A Delsarte–Yudin test of the axes through a regular simplex with 20 vertices as a ground state of −ln r on ℝP¹⁸

N = 20 undirected axes in ℝ¹⁹ act as classical particles. Two at an angle θ have the distance r = sin θ. The energy E sums −ln r over all 190 pairs, and E₀ is its minimum. The candidate is the axes through the vectors in ℝ²⁰ with 1 entry 19 and 19 entries −1, normalized, in the hyperplane of zero sum.

Bounds are rounded outwards (lower ones down, upper ones up).

Each has squared length 380. Moving j of the positive entries, in C(1, j) C(19, j) ways, lowers the dot product by 400j, so the inner product of the unit vectors is 1 − (20/19)j. For axes these inner products are squared.

With t = cos²θ, a pair has f(t) = −½ ln(1 − t). The zonal polynomials of ℝP¹⁸ are P₁ = (19t − 1)/18, P₂ = (161t² − 42t + 1)/120, P₃ = (1035t³ − 575t² + 69t − 1)/528, … Decimals are calculated from unrounded values, and then rounded.
t | partners n | f | P₁ | P₂ | P₃
1/361 | 19 | 0.001386963 | −1/19 | 961/130321 | −0.0015403
So E/N = ½ Σ n f = 0.01317615. The candidate's structure factors S_k = 1 + Σ n P_k are S₁ = 0, S₂ = 7820/6859, S₃ = 0.97074, so it's a 1-design. Any configuration's S_k are sums of squares, and for h = Σ c_k P_k,
2E/N = 20c₀ − h(1) + Σ n (f − h) + Σ_(k≥1) c_k S_k.
A bound needs h ≤ f and c₁, c₂, … ≥ 0.

Equality needs h to touch f at the candidate's value of t, tangentially. That takes degree 1, which the design's strength covers. At t = 1/361, f = 0.001386963 and f′ = 0.5013889, so the tangent is h = 0.02638696 + 0.475 P₁. The slack f − h = (t − 1/361)² f⁽²⁾(ξ)/2 is nonnegative, like every derivative of f.

Hence E₀/N ≥ (20c₀ − h(1))/2 ≈ (20 × 0.02638696 − 0.501387)/2. Both slack sums vanish exactly on the candidate, so it is a ground state, and 0.013176 ≤ E₀/N ≤ 0.013177. Newton's products have no negative coefficient on P₁, P₂, …, so the proof works for every f with nonnegative derivatives: the candidate is universally optimal in Cohn and Kumar's sense.